Two-sided bounds on the ionization energies of GaCl

GaCl has a bond of 2.24 Å, with z pointing from Ga to Cl. Ĥ is the Coulomb Hamiltonian of 10 electrons (38 more are frozen) in 8 orbitals: 10σ² 11σ² 5π⁴ 12σ² of Hartree–Fock (RHF) in cc-pVTZ, and the 3 virtual combinations closest to the STO-3G space. Its rounded integrals define a finite-basis problem, not the continuum one. Energies are in eV, with totals counted from E(RHF) = −2382.880 Eh. The Fock levels are 10σ −28.35 (90% on Cl), 11σ −14.63 (59% on Cl), 5π −12.00 (96% on Cl), 12σ −9.60 (74% on Ga), 6π 3.06 (96% on Ga) and 13σ 7.45 (78% on Ga). Percentages are uncertified weights of orbitals on atoms and, below, of vectors in excitations i → a of the RHF determinant (only the largest are listed).

ψ is the lowest of 328 ¹A₁ states (in C₂v). Bound the vertical ionization energies I₁ ≤ I₂ ≤ …, counted within each symmetry, to ²A₁ and ²B₂ states of GaCl⁺ in the same orbitals, with trial spaces of up to n + 1 holes and n particles (1h, 2h1p, …) and sharp floors under higher levels. Bounds are rounded outwards. Widths are taken from the printed bounds; other table entries, intermediate steps and diagnostics use unrounded values.

As exceptions, the intervals for I + ε and comparisons between bounds come from the printed numbers. In the tables, the Ritz value θ₁ is an upper bound, and so is rounded up.

A converged Temple bound fixes ψ's energy at −0.9262. Counted from there, Ritz values θ_j are upper bounds on I_j. Let W be the Gram matrix of their residuals, with W₁₁ = σ₁². Let β_m be level m + 1, rounded down after an untimed diagonalization and proved by a Cholesky factorization, so that I_(m+1) ≥ β_m. If θ_m < β_m, the eigenvalues of the m×m matrix θ_j δ_jk − W_jk/√((β_m − θ_j)(β_m − θ_k)) are lower bounds on I₁ to I_m (Lehmann; Temple for m = 1).

²A₁ has 616 states, beginning with 94% 12σ hole, 77% 11σ hole, 84% 5π 12σ → 6π and 68% 5π 12σ → 6π, and β₁ = 13.60, β₂ = 15.60 and β₃ = 16.33. The bare 12σ hole has θ = 9.598 + 0.926, and 45% of its variance is from 2h1p terms; its largest part is 22% 11σ 12σ → 13σ. At 3h2p, θ₁ = 9.558, θ₂ = 13.642, W₁₁ = 0.6000, W₂₂ = 1.427 and |W₁₂| = 0.4213. Temple gives I₁ ≥ 9.558 − 0.6000/(13.60 − 9.558) ≈ 9.40. For m = 2 the diagonal is 9.558 − 0.6000/6.042 = 9.46 and 13.642 − 1.427/1.958 = 12.91, and the coupling 0.4213/√(6.042×1.958) = 0.122, so I₁ ≥ 9.45 and I₂ ≥ 12.91.
space | size | ms | θ₁ | σ₁ | I₁ ≥ (m = 1) | I₁ ≥ (m = 2) | I₁ ≥ (m = 3) | I₂ without β₁
1h | 3 | 1 | 10.53 | 4.38 | 4.28 | −631 | – | [7.31, 15.56]
2h1p | 26 | 1 | 10.06 | 3.65 | 6.30 | 3.11 | – | [7.65, 14.33]
3h2p | 129 | 2 | 9.558 | 0.775 | 9.409 | 9.454 | 9.466 | [12.91, 13.65]
4h3p | 334 | 7 | 9.548 | 0.297 | 9.526 | 9.533 | 9.534 | [13.550, 13.608]
5h4p | 528 | 19 | 9.5467 | 0.0865 | 9.5448 | 9.5454 | 9.5455 | [13.6005, 13.6053]
6h5p | 602 | 26 | 9.5467 | 0.00890 | 9.5465 | 9.5465 | 9.5466 | [13.6050, 13.6051]
At 3h2p, m = 3 is 1.6 times as tight as Temple. At 1h, m = 2 is 100 times looser than Temple.

²B₂ has 588 states, beginning with 89% 5π hole, 87% 12σ² → 6π, 88% 5π 12σ → 13σ and 76% 11σ 12σ → 6π, and β₁ = 14.95, β₂ = 19.16 and β₃ = 20.03. The bare 5π hole has θ = 11.997 + 0.926, and 49% of its variance is from 2h1p terms; its largest part is 24% 5π 12σ → 13σ. At 2h1p, Temple gives I₁ ≥ 11.867 − 3.792²/(14.95 − 11.867) ≈ 7.20.
space | size | ms | θ₁ | σ₁ | I₁ ≥ (m = 1) | I₁ ≥ (m = 2) | I₁ ≥ (m = 3)
1h | 1 | 0.8 | 12.93 | 6.04 | −5.07 | – | –
2h1p | 20 | 2 | 11.87 | 3.79 | 7.20 | 9.88 | −0.55
3h2p | 117 | 2 | 11.13 | 1.40 | 10.61 | 10.87 | 10.90
4h3p | 320 | 7 | 11.081 | 0.373 | 11.044 | 11.063 | 11.065
5h4p | 506 | 17 | 11.0787 | 0.125 | 11.0745 | 11.0766 | 11.0768
6h5p | 578 | 24 | 11.0785 | 0.0138 | 11.0783 | 11.0783 | 11.0783
At 2h1p, m = 2 is 2.3 times as tight as Temple. At 2h1p, m = 3 is 2.7 times looser than Temple.

The best bounds, including those from β, compare with Koopmans' theorem (ε is the Fock level, as rounded) as follows, for the distinct tabulated levels enclosed to within 2 eV:
state | largest part | I | width/I | Koopmans' −ε | I + ε
1 ²A₁ | 94% 12σ hole | [9.5466, 9.5467] | 0.0010% | 9.60 | [−0.0534, −0.0533]
1 ²B₂ | 89% 5π hole | [11.0783, 11.0785] | 0.0018% | 12.00 | [−0.9217, −0.9215]
2 ²A₁ | 77% 11σ hole | [13.6050, 13.6051] | 0.00074% | 14.63 | [−1.0250, −1.0249]